Two electrons and a fixed charge of −2 in a trap, lowest ¹Pᵉ state: from a local energy fitted at a few configurations to a proof

Electrons 1 and 2 move around a fixed centre of charge −2. Their distances from it are a and b, and from each other u, and ∇ acts on the coordinates of both. A harmonic trap of frequency 0.5 pulls both towards the centre. E is the lowest level with orbital angular momentum 1 and even parity whose spatial wave function is symmetric in 1 and 2. In atomic units
  H = −∇²/2 + V, with V = 2/a + 2/b + 1/u + a²/8 + b²/8.
A large variational calculation gives E ≈ 5.58967 (computed). The task is to prove a lower bound without a basis set.

Use Hylleraas's coordinates s = a + b, t = a − b and u. Let p = ab, and let c = (a² + b² − u²)/(2ab) be the cosine of the angle at the centre. So V = 1/u + 2s/p + s²/16 + t²/16, and the configurations are |t| ≤ u ≤ s. The Cartesian coordinates x₁, y₁, x₂, y₂ are measured from the centre. The lowest state with angular momentum 0 about the z axis is unique and has no nodes beyond those that its symmetry forces, so it is χ times a function of s, t and u that is even in t, where χ = (x₁y₂ − y₁x₂)st. As ∇²χ = 0, ∇²(χf) = χΔf, where Δf = ∇²f + 2∇χ·∇f/χ. Then
  |∇s|² = 2, |∇t|² = 2, |∇u|² = 2, ∇s·∇t = 0, ∇s·∇u = s(1 − c)/u, ∇t·∇u = t(1 + c)/u, Δs = 4/s + 4s/p, Δt = 4/t − 4t/p, Δu = 12/u.

The local energy of φ = χ exp(−S) is
  W = Hφ/φ = V + ΔS/2 − |∇S|²/2.
For any state ψ of this form, integration by parts gives ⟨ψ|H − W|ψ⟩ = ∫|∇ψ − ψ∇φ/φ|²/2 ≥ 0, so E ≥ inf W (Barta's inequality). Here S must be finite inside the region. It may have cusps, but no kink across a surface, which would add a delta function to W. It is easy to choose the coefficients that maximize the lowest W on a sample of configurations, but that proves nothing, since the optimum tends to push W down wherever it is not sampled. So minimize W numerically to find a counterexample, a simple configuration where W is lower, add it to the sample, and optimize again. The coefficients are rounded one at a time, optimizing the rest again. Rounding can lower W a little. The final bound is a round number just below inf W, and its gap to E comes from the printed numbers. Where W can diverge, the constraint is that its leading coefficient is not negative. Limits are for ε → 0⁺.

Take S = αs + βu + γ(a² + b²) + δ ln(100 + s² + t²) + η(ln(1 + a) + ln(1 + b)), for which
  ∂S/∂s = α + γa + γb + η/(2(1 + a)) + η/(2(1 + b)) + 2δs/(100 + s² + t²),
  ∂S/∂t = γa − γb + η/(2(1 + a)) − η/(2(1 + b)) + 2δt/(100 + s² + t²),
  ∂S/∂u = β,
  ΔS = 4α/s + 12β/u + 20γ + 4γa/s + 4γa/t + 4γb/s − 4γb/t + 4αs/p + 4η/(a(1 + a)) + 2η/(s(1 + a)) + 2η/(t(1 + a)) − η/(1 + a)² + 4η/(b(1 + b)) + 2η/(s(1 + b)) − 2η/(t(1 + b)) − η/(1 + b)² + 24δ/(100 + s² + t²) + 8δs²/(p(100 + s² + t²)) − 8δt²/(p(100 + s² + t²)) − 8δs²/(100 + s² + t²)² − 8δt²/(100 + s² + t²)².
The last two terms of S were picked by scanning about 50 simple ones, with constants sized from the variational wave function. That scan already optimized S over all configurations, and proved E ≥ 5.563 with
  S = −0.394s − 0.09u + 0.249(a² + b²) + 2 ln(100 + s² + t²) − 0.45(ln(1 + a) + ln(1 + b)).
Here the coefficients are found again from a sample, and the known optimum's gap to E sets how finely to round, and when to stop.

Begin with a sample of typical configurations, drawn at random from the variational wave function and moved to the nearest points of a coarse grid:
  s = 6, t = 2, u = 4 (76° apart as seen from the centre): W ≈ 4.25 + 1.833α + 1.5β + 14γ + 0.1918δ + 0.38η − (α + 0.5625β + 6γ + 0.08571δ + 0.2667η)² − (0.8268β + 0.7559γ + 0.0108δ − 0.0252η)² − (1.852γ + 0.02645δ − 0.06172η)²
  s = 5, t = 2, u = 3 (58° apart as seen from the centre): W ≈ 4.0506 + 2.3048α + 2β + 14γ + 0.21008δ + 0.59118η − (α + 0.39683β + 5γ + 0.077519δ + 0.31111η)² − (0.91789β + 1.1067γ + 0.017159δ − 0.049189η)² − (1.6659γ + 0.025827δ − 0.074039η)²
  s = 5, t = 1, u = 3 (71° apart as seen from the centre): W = −α² − 10αβ/9 − 10αγ − 10αδ/63 − 7αη/12 − β² − 6βγ − 2βδ/21 − 11βη/36 − 26γ² − 52γδ/63 − 17γη/6 − 26δ²/3969 − 17δη/378 − 25η²/288 + 31α/15 + 2β + 14γ + 856δ/3969 + 643η/1440 + 29/8
  s = 6.4, t = 2, u = 6 (137° apart as seen from the centre): W ≈ 4.36 + 1.7α + β + 14γ + 0.185δ + 0.327η − (α + 0.924β + 6.4γ + 0.0883δ + 0.252η)² − (0.384β + 0.233γ + 0.00322δ − 0.00701η)² − (1.99γ + 0.0274δ − 0.0597η)²
  s = 8, t = 2, u = 6 (94° apart as seen from the centre): W ≈ 5.483 + 1.317α + β + 14γ + 0.157δ + 0.1986η − (α + 0.7111β + 8γ + 0.09524δ + 0.2083η)² − (0.7031β + 0.4425γ + 0.005268δ − 0.009219η)² − (1.95γ + 0.02322δ − 0.04063η)²
  s = 5.4, t = 1, u = 5 (135° apart as seen from the centre): W ≈ 3.6191 + 1.9045α + 1.2β + 14γ + 0.208δ + 0.38328η − (α + 0.92045β + 5.4γ + 0.082975δ + 0.2753η)² − (0.39085β + 0.075593γ + 0.0011615δ − 0.0028122η)² − (0.99714γ + 0.015322δ − 0.037096η)²

Round 1. The best coefficients for the sample are about η = −12, δ = 0.11, γ = −0.145, β = −0.12 and α = 5.179, and the lowest W in it is then 5.656. That is above the computed E, so W must be lower somewhere else.
A counterexample is s = ε, t = 0, u = ε (both at the centre, in line on opposite sides of the centre), where
  εW → 10α + 6β + 10η + 9.
With these coefficients that is −60, so W → −∞. Add it to the sample.

Round 2. The best coefficients for the sample are about η = −0.29, δ = 0.76, γ = 0.283, β = −0.066 and α = −0.5704, and the lowest W in it is then 5.594. That is above the computed E, so W must be lower somewhere else.
A counterexample is s = 2/ε, t = 0, u = 1/ε (both far away, 60° apart as seen from the centre), where
  ε²W → 1/4 − 4γ².
With these coefficients that is −0.070, so W → −∞. Add it to the sample.

Round 3. The best coefficients for the sample are about η = −0.26, δ = 3.14, γ = 0.25, β = −0.057 and α = −0.605, and the lowest W in it is then 5.580.
A counterexample is s = 1, t = 0, u = 1 (in line on opposite sides of the centre), where
  W ≈ 9.063 + 10α + 6β + 14γ + 0.2768δ + 5.778η − (α + β + γ + 0.0198δ + 0.6667η)².
With these coefficients that is 5.264. Add it to the sample.

Round 4. The best coefficients for the sample are about η = −0.08, δ = 3.6, γ = 0.25, β = −0.055 and α = −0.695, and the lowest W in it is then 5.576.
A counterexample is s = 2, t = 0, u = 2 (in line on opposite sides of the centre), where
  W ≈ 4.75 + 5α + 3β + 14γ + 0.2678δ + 2η − (α + β + 2γ + 0.03846δ + 0.5η)².
With these coefficients that is 5.391. Add it to the sample.

Round 5. The best coefficients for the sample are about η = −0.41, δ = 2.2, γ = 0.25, β = −0.07 and α = −0.444, and the lowest W in it is then 5.570.
A counterexample is s = 3, t = 0, u = 3 (in line on opposite sides of the centre), where
  W ≈ 3.5625 + 3.3333α + 2β + 14γ + 0.25385δ + 1.0133η − (α + β + 3γ + 0.055046δ + 0.4η)².
With these coefficients that is 5.548. Add it to the sample.

Round 6. The best coefficients for the sample are about η = −0.44, δ = 2.1, γ = 0.2495, β = −0.07 and α = −0.418, and the lowest W in it is then 5.569.
A counterexample is s = 6, t = 3, u = 6 (in line on opposite sides of the centre), where
  W ≈ 4.757 + 2.111α + β + 14γ + 0.1845δ + 0.5419η − (α + β + 6γ + 0.08276δ + 0.2909η)² − (3γ + 0.04138δ − 0.1091η)².
With these coefficients that is 5.554. Add it to the sample.

Round 7. The best coefficients for the sample are about η = −0.45, δ = 1.93, γ = 0.25, β = −0.076 and α = −0.4, and the lowest W in it is then 5.567.
A counterexample is s = 4, t = 0, u = 4 (in line on opposite sides of the centre), where
  W ≈ 3.25 + 2.5α + 1.5β + 14γ + 0.2366δ + 0.6111η − (α + β + 4γ + 0.06897δ + 0.3333η)².
With these coefficients that is 5.561. Add it to the sample.

Round 8. The best coefficients for the sample are about η = −0.47, δ = 1.9, γ = 0.2494, β = −0.074 and α = −0.385, and the lowest W in it is then 5.566.
A counterexample is s = 7, t = 3, u = 5 (78° apart as seen from the centre), where
  W ≈ 5.225 + 1.686α + 1.2β + 14γ + 0.1679δ + 0.3464η − (α + 0.56β + 7γ + 0.08861δ + 0.25η)² − (0.8285β + 1.304γ + 0.0165δ − 0.03621η)² − (2.702γ + 0.0342δ − 0.07506η)².
With these coefficients that is 5.561. Add it to the sample.

Round 9. The best coefficients for the sample are about η = −0.46, δ = 2.1, γ = 0.247, β = −0.075 and α = −0.394, and the lowest W in it is then 5.566.
No configuration is much lower now. With S = −0.394s − 0.075u + 0.247(a² + b²) + 2.1 ln(100 + s² + t²) − 0.46(ln(1 + a) + ln(1 + b)), the inequality W ≥ 5.56, with its denominators cleared, was verified rigorously for all configurations by Bernstein subdivision. That proves E ≥ 5.56, which leaves a gap of 0.030 to the computed E. This bound is worse than the 5.563 that the scan had already proved. Without rounding, the lowest W in the sample could reach 5.566 (computed). So no coefficients can give more than about that, and the rest of the gap needs more terms.